Closed-form bounds for a C₂₀H₁₄ hydrocarbon with four hexagons in the Hubbard model

The molecule is C₂₀H₁₄, with the SMILES C=C1C=CC2=CC=C3C4=CC=CC(=C)C4=CC=C3C2=C1. Its 20 carbons, numbered in that order, have one π orbital each, and the 23 bonds are 1–2–…–14, 15–16–17–18–19–20, 2–20, 5–19, 8–18, 9–15 and 13–15. The Hamiltonian is H = −t Σ hᵢⱼ + U Σ nᵢ↑nᵢ↓, where hᵢⱼ = Σσ (c†ᵢσ cⱼσ + h.c.) hops along a bond. Here t = 1 and U = 2, so energies are in units of t.

We bracket E₀, the lowest energy of this finite lattice model with 20 π electrons, from the bond graph and its spectrum. Working figures are rounded, while bounds come from interval arithmetic.

Bounds are rounded outwards (lower ones down, upper ones up), and working figures to the nearest. Gaps and percentages come from the printed bounds.

The graph is bipartite, with the 10 atoms 1, 3, 5, 7, 9, 11, 13, 16, 18 and 20 on one sublattice and 10 on the other, so by Lieb's theorem the ground state has spin 0. Its adjacency matrix A has no zero eigenvalues, and the eigenvalues are ±x, where y = x² solves y¹⁰ − 23y⁹ + 219y⁸ − … + 1 = 0. So x = 2.5175, 2.2337, 1.8333, 1.5654, 1.4416, 1.2503, 1.0575, 0.8108, 0.6639 and 0.0604. Dropping the repulsion gives E₀ ≥ −2Σx ≥ −26.869.

Langer and Mattis's bound splits H − 10 by spin, into two copies of Tσ + 0.5Σsᵢ(nᵢσ − ½), where Tσ is one spin's hopping and sᵢ = 2nᵢ,−σ − 1 = ±1 is conserved. With s the diagonal matrix of those signs, each is at least −½tr√(A² + 0.25 − 0.5(As + sA)). Changing sign on one sublattice reverses only the last term, so by concavity it can be dropped:
E₀ ≥ 10 − tr√(A² + 0.25) ≈ 10 − 2(2.5667 + 2.2890 + 1.9003 + 1.6433 + 1.5258 + 1.3466 + 1.1697 + 0.9526 + 0.8311 + 0.5036) = −19.4574, and the certified bound is E₀ ≥ −19.458.

Counting closed walks avoids the eigenvalues. From tr A² = 46, Jensen's inequality gives E₀ ≥ 10 − 20√(23/10 + 0.25) ≥ −21.938. The graph has 23 bonds, 34 two-bond paths, 49 three-bond paths, eight three-armed stars and four 6-cycles, so tr A⁴ = 2×23 + 4×34 = 182 and tr A⁶ = 2×23 + 12×34 + 6×49 + 12×8 + 12×4 = 892. The Gauss rule with these moments of y = x² has nodes at the roots of 127y² − 789y + 659, 0.9944 and 5.2182, with weights 13.8179 and 6.1821. It can only overestimate √(y + 0.25), whose fourth derivative is negative, so E₀ ≥ −19.871, which recovers 83% of the 2.480 that Jensen lost.

For upper bounds, let the two spins fill the negative levels of −A with opposite staggered potentials ±Δ. At Δ = 0.3, with ω = √(x² + Δ²), each eigenvalue ±x contributes −x²/ω to the hopping energy and Δ/ω to the total staggered moment.

x | eigenvalues | ω | x²/ω | Δ/ω
2.5175 | 2 | 2.5353 | 2.4998 | 0.1183
2.2337 | 2 | 2.2538 | 2.2138 | 0.1331
1.8333 | 2 | 1.8577 | 1.8092 | 0.1615
1.5654 | 2 | 1.5939 | 1.5374 | 0.1882
1.4416 | 2 | 1.4725 | 1.4113 | 0.2037
1.2503 | 2 | 1.2858 | 1.2158 | 0.2333
1.0575 | 2 | 1.0992 | 1.0174 | 0.2729
0.8108 | 2 | 0.8645 | 0.7604 | 0.3470
0.6639 | 2 | 0.7285 | 0.6050 | 0.4118
0.0604 | 2 | 0.3060 | 0.0119 | 0.9804

The hopping energy is −26.1640, and the moment per atom is m = 0.30502. Each atom's double occupancy is (1 − mᵢ²)/4, and uneven moments only lower the total, so this spin-density wave's repulsion is at most 10(1 − m²) ≈ 9.0696, and E₀ ≤ −17.094. A self-consistent unrestricted determinant reaches −17.272, with |n↑ − n↓| = 0.74 (1), 0.71 (14), 0.35 (20), 0.32 (12), 0.30 (10), 0.25 (3), 0.22 (4, 13), 0.21 (7, 11, 17), 0.20 (2, 6, 16), 0.18 (15), 0.16 (5), 0.15 (9, 18, 19) and 0.14 (8) on the atoms in brackets.

The free determinant Φ can also be mixed with Σ(nᵢ↑ − ½)(nᵢ↓ − ½)Φ. Φ's bond orders pᵢⱼ = (sign A)ᵢⱼ run from 0.429 on 13–15 to 0.778 on 3–4. Before rounding, they have Σp⁴ = 3.226 over all pairs and Σp³ = 4.946 over bonds. By Wick's theorem the new state has norm² v = (20 + 2×3.226)/16 = 1.653, and lies (26.869 + 2×4.946)/(4v) = 5.560 above Φ. This two-state mixture has about −16.869 + 2.780 − √(2.780² + 4v), and gives E₀ ≤ −17.875.

With the two-state mixture, −19.458 ≤ E₀ ≤ −17.875, a gap of 8.9% of that state's binding energy from separate atoms. Redoing the closed-form constructions at other U, with Δ retuned (to 0, the free determinant, for U ≤ 0.5), gives:

U | E₀ ≥ | ≤ spin-density wave | ≤ two-state mixture | gap to the best of these
0.5 | −24.638 | −24.368 | −24.442 | 0.80%
1 | −22.706 | −21.872 | −22.151 | 2.5%
4 | −14.805 | −10.496 | −9.935 | 41%
8 | −9.639 | −5.608 | 5.256 | 72%
16 | −5.440 | −2.856 | 35.152 | 90%